Enclosing the natural occupation numbers of hydantoin

Hydantoin, C₃H₄N₂O₂, has the SMILES O=C1CNC(=O)N1, whose order numbers its heavy atoms. Its heavy atoms are held planar, with these (x, y, z) in Å and their images under x → −x: O1 (0, 0.94, 2.23), C2 (0, 0.52, 1.10), C3 (0, −0.95, 0.65), N4 (0, −0.84, −0.80), C5 (0, 0.46, −1.24), O6 (0, 0.87, −2.38), N7 (0, 1.25, −0.07), H on C3 (−0.89, −1.46, 1.04). The other hydrogens lie on the outer bisectors, with N–H = 1.01 Å. π means odd in x. Ĥ is the Coulomb Hamiltonian of 10 π electrons (42 more are frozen) in 8 orbitals: π₁² π₂² π₃² π₄² π₅² of Hartree–Fock (RHF) in cc-pVDZ, and the 3 virtual π combinations closest to the STO-3G space. Its rounded integrals define a finite-basis problem, not the continuum one. Energies are in mEh, with totals counted from E(RHF) = −374.636 Eh. The Fock levels are π₁ −692 (27% on C3), π₂ −589, π₃ −562 (37% on O1), π₄ −436 (45% on N7), π₅ −416 (60% on N4), π₆ 222 (42% on C2), π₇ 316 (42% on C5) and π₈ 618 (47% each on C3 and H). Percentages are uncertified weights of orbitals on atoms (all H together) and, below, of vectors in excitations i → a of the RHF determinant (only the largest are listed).

ψ is the lowest of 1176 ¹A′ states (in Cs), and n₁ ≥ … ≥ n₈ are the eigenvalues of its spin-summed one-electron density matrix. Given sharp floors L under its energy and β under the next level, bound them from the energies E and occupations of trial states φ: configuration interaction truncated by excitation rank. Bounds are rounded outwards. Widths are taken from the printed bounds; other table entries, intermediate steps and diagnostics use unrounded values.

As an exception, sums of occupations come from their rounded bounds. The margin (±) from Weyl's inequality is rounded up.

The second ¹A′ level (43% π₅ → π₆), rounded down, is β = 331. A verified Cholesky factorization of Ĥ − β plus a rank-one term proves that only ψ lies below it (this step needs the whole matrix, and is not timed below). A converged Temple bound gives L ≈ −49.7113. By Eckart, the angle between φ and ψ has sin²θ ≤ (E − L)/(β − L). Half of any orbital's occupation is a probability, sin²α, and no measurement separates two states by more than their angle, so α moves by at most θ. By min–max this holds for each n_k.

CISD lies 1.3896 above L, so θ ≤ arcsin √(1.3896/380.711) ≈ 0.06046. Its n₆ = 0.0429 has α = 0.1470, so ψ's lies between 2 sin²(0.1470 − θ) and 2 sin²(0.1470 + θ), in [0.014, 0.085]. Its n₅ = 1.9621 has α = 1.4327, so ψ's lies between 2 sin²(1.4327 − θ) and 2 sin²(1.4327 + θ), in [1.922, 1.988]. Weyl's inequality with the trace distance gives only n₆ = 0.0429 ± 0.121, which does not even prove it positive. The last column divides by the uncertified true n₆ = 0.0464.
φ | dimension | ms to find φ | E − L | θ ≤ | true θ (uncertified) | n₅ of φ | of ψ | n₆ of φ | of ψ | width/n₆
RHF | 1 | <0.1 | 49.7 | 0.370 | 0.22 | 2 | [1.738, 2] | 0 | [0, 0.262] | 5.6
CISD | 136 | 2 | 1.39 | 0.0605 | 0.026 | 1.9621 | [1.922, 1.988] | 0.0429 | [0.014, 0.085] | 1.5
CISDT | 466 | 16 | 1.18 | 0.0558 | 0.023 | 1.9618 | [1.925, 1.987] | 0.0435 | [0.016, 0.082] | 1.4
CISDTQ | 901 | 70 | 0.00928 | 0.00494 | 0.0016 | 1.9592 | [1.9563, 1.9620] | 0.0463 | [0.0434, 0.0494] | 0.13
CISDTQ5 | 1126 | 150 | 0.00560 | 0.00384 | 0.0012 | 1.9592 | [1.9569, 1.9614] | 0.0463 | [0.0440, 0.0487] | 0.10

With CISDTQ5's θ ≤ 0.00384:
occupation | φ's natural orbital | in φ | α | in ψ
n₁ | 48% π₅ | 1.9962 | 1.5274 | [1.9955, 1.9969]
n₂ | 39% π₄ | 1.9948 | 1.5197 | [1.9939, 1.9956]
n₃ | 47% π₂ | 1.9894 | 1.4980 | [1.9882, 1.9906]
n₄ | 31% π₂ | 1.9711 | 1.4504 | [1.9692, 1.9730]
n₅ | 55% π₃ | 1.9592 | 1.4274 | [1.9569, 1.9614]
n₆ | 93% π₆ | 0.0463 | 0.1528 | [0.0440, 0.0487]
n₇ | 95% π₇ | 0.0326 | 0.1280 | [0.0306, 0.0346]
n₈ | 99% π₈ | 0.0103 | 0.0719 | [0.0092, 0.0115]

The weak occupations, from n₆ on, add up to [0.083, 0.095], while 10 less the others gives [0.082, 0.097]. Between 0.02 and 1.98, a common rule for choosing active orbitals, lie n₄ to n₇, and provably no others. Lowering L by 0.1 would widen n₆ to [0.036, 0.057], by 1 to [0.020, 0.083] and by 10 to [0, 0.191].

Varying O1–C2 (moving its two sides rigidly), with new orbitals, CISDTQ5 gives:
O1–C2 | E − L | β − L | θ ≤ | n₅ of φ | of ψ | n₆ of φ | of ψ
1.10 Å | 0.00473 | 404 | 0.00343 | 1.9665 (π₂) | [1.9647, 1.9683] | 0.0388 (π₆) | [0.0368, 0.0407]
1.21 Å | 0.00560 | 381 | 0.00384 | 1.9592 (π₃) | [1.9569, 1.9614] | 0.0463 (π₆) | [0.0440, 0.0487]
1.30 Å | 0.00608 | 351 | 0.00417 | 1.9551 (π₃) | [1.9526, 1.9576] | 0.0515 (π₆) | [0.0488, 0.0542]
1.50 Å | 0.00503 | 275 | 0.00428 | 1.9669 (π₅) | [1.9646, 1.9691] | 0.0446 (π₆) | [0.0421, 0.0472]

So n₆ is higher at 1.30 Å than at any other value shown.